Bounds on Li₃⁷⁺ (isosceles triangle with apex angle 90°, R = 0.8 bohr) carried over from other molecules

Two electrons move in the continuum around fixed nuclei: Li(1) and Li(3) are each a distance R from Li(2), at an angle of 90°, where R = 0.8. In atomic units Ĥ = h₁ + h₂ + 1/r₁₂, with h = −∇²/2 − 3/r_Li(1) − 3/r_Li(2) − 3/r_Li(3). Energies omit the nuclear repulsion, 2·9/0.8 + 9/1.1314 ≈ 30.455. The point group is C2v, with Li(1) at (0, 0.57, −0.19), Li(2) at (0, 0, 0.38) and Li(3) at (0, −0.57, −0.19). How well do certified results for other charges and sizes bound the energy E of its lowest singlet and triplet, with no new integral?

Bounds are rounded outwards (lower ones down, upper ones up), with L/κ and its weighted sum rounded down and the cost of missing charge up. Percentages come from the printed numbers.

Let another molecule have the certified lower bound L, and fit on some of these centres when enlarged κ times. Scaling gives κT − ΣZ/r + 1/r₁₂ ≥ L/κ with its charges Z, where T is the kinetic energy. Averaging over equivalent placings shares those charges out. From a library of solved molecules of comparable charge and size, a linear program picks some, with weights w that use no more repulsion than Ĥ has (Σw ≤ 1), and leave a share t = 1 − Σwκ ≥ 0 of T. If charges totalling z are missing once w is rounded down, they and tT are bounded like a hydrogenic atom, which costs z²/t for singlets and 5z²/(8t) for triplets. Then E is at least Σ wL/κ less that cost. Each row names a molecule, its charges and the centres that it is put on, and κ is the first two centres' distance here over that in the molecule (rounded up if irrational).

singlets of diatomics | L | κ | Z at Li(1) | Z at Li(2) | L/κ | w
Li₂⁴⁺ (3, 3) on Li(1), Li(2) | −13.512 | 0.8/1.25 = 0.64 | 1.5 | 3 | −21.113 | 0.049
Be₂⁶⁺ (4, 4) on Li(1), Li(2) | −26.344 | 0.8/0.8 = 1 | 2 | 4 | −26.344 | 0.392
Be₂⁶⁺ (4, 4) on Li(1), Li(3) | −20.757 | 1.131371/1.5 ≈ 0.75425 | 4 | 0 | −27.521 | 0.375
N₂¹²⁺ (7, 7) on Li(1), Li(2) | −79.698 | 0.8/0.5 = 1.6 | 3.5 | 7 | −49.812 | 0.183
weighted sum |  | 0.99900375 | 2.998 | 2.996 | −30.7974 | 0.999

With z = 2·0.002 + 0.004 and t = 0.00099625, E ≥ −30.7974 − 0.0643 = −30.8617.

singlets of up to three centres | L | κ | Z at Li(1) | Z at Li(2) | L/κ | w
He₃⁴⁺ (2, 2, 2) on Li(1), Li(2), Li(3) | −10.137 | 0.8/1.25 = 0.64 | 2 | 2 | −15.840 | 0.666
B₃¹³⁺ (5, 5, 5) on Li(1), Li(2), Li(3) | −77.220 | 0.8/0.4 = 2 | 5 | 5 | −38.610 | 0.193
B₃¹³⁺ (5, 5, 5) on Li(1), Li(2), Li(3) | −59.806 | 0.8/0.6 = 4/3 | 5 | 5 | −44.855 | 0.14
weighted sum |  | 37459/37500 | 2.997 | 2.997 | −24.2809 | 0.999

With z = 2·0.003 + 0.003 and t = 41/37500, E ≥ −24.2809 − 0.0741 = −24.3550. From above, the library's best singlet trial function for this shape, that of He₃⁴⁺ (2, 2, 2) on Li(1), Li(2), Li(3), with κ = 0.64, has T ≤ 3.788, 1/r₁₂ ≤ 0.961 and Σ1/r ≥ 2.233 at Li(1)/Li(3) and 2.974 at Li(2), so E ≤ 3.788/0.64² + (0.961 − 6·2.233 − 3·2.974)/0.64 ≤ −24.125.

triplets of diatomics | L | κ | Z at Li(1) | Z at Li(2) | L/κ | w
Li₂⁴⁺ (3, 3) on Li(1), Li(2) | −12.860 | 0.8/1.25 = 0.64 | 1.5 | 3 | −20.094 | 0.46
B₂⁸⁺ (5, 5) on Li(1), Li(3) | −34.001 | 1.131371/1 ≈ 1.13138 | 5 | 0 | −30.053 | 0.126
CB⁹⁺ (6, 5) on Li(2), Li(1) | −46.157 | 0.8/0.6 = 4/3 | 2.5 | 6 | −34.618 | 0.269
N₂¹²⁺ (7, 7) on Li(1), Li(3) | −65.329 | 1.131371/0.8 ≈ 1.41422 | 7 | 0 | −46.195 | 0.143
weighted sum |  | 149678101/150000000 | 2.9935 | 2.994 | −28.9481 | 0.998

With z = 2·0.0065 + 0.006 and t = 321899/150000000, E ≥ −28.9481 − 0.1052 = −29.0533.

triplets of up to three centres | L | κ | Z at Li(1) | Z at Li(2) | L/κ | w
He₃⁴⁺ (2, 2, 2) on Li(1), Li(2), Li(3) | −9.278 | 0.8/1.25 = 0.64 | 2 | 2 | −14.497 | 0.666
B₃¹³⁺ (5, 5, 5) on Li(1), Li(2), Li(3) | −67.230 | 0.8/0.4 = 2 | 5 | 5 | −33.615 | 0.193
B₃¹³⁺ (5, 5, 5) on Li(1), Li(2), Li(3) | −55.265 | 0.8/0.6 = 4/3 | 5 | 5 | −41.449 | 0.14
weighted sum |  | 37459/37500 | 2.997 | 2.997 | −21.9456 | 0.999

With z = 2·0.003 + 0.003 and t = 41/37500, E ≥ −21.9456 − 0.0464 = −21.9920. From above, the library's best triplet trial function for this shape, that of He₃⁴⁺ (2, 2, 2) on Li(1), Li(2), Li(3), with κ = 0.64, has T ≤ 4.845, 1/r₁₂ ≤ 0.661 and Σ1/r ≥ 2.519 at Li(1)/Li(3) and 2.351 at Li(2), so E ≤ 4.845/0.64² + (0.661 − 6·2.519 − 3·2.351)/0.64 ≤ −21.774.

Solving this system directly shows the losses. In brackets is each bound's distance from the direct upper bound, relative to the ionization energy (the ion's ground energy, from a separate trial function, less this level's upper bound: −12.914 + 24.160 = 11.246 for ¹A₁, −12.914 + 21.797 = 8.883 for ³B₂):

spin | direct enclosure | direct, without electron repulsion | carried lower bounds | carried upper bound
singlet | [−24.1607860, −24.1607500] | −25.840 (15%) | −30.8617 (60%), −24.3550 (1.7%) | −24.125 (0.32%)
triplet | [−21.7974270, −21.7973930] | −22.870 (12%) | −29.0533 (82%), −21.9920 (2.2%) | −21.774 (0.26%)

The carried bounds alone put the triplet at least 2.1330 above the singlet.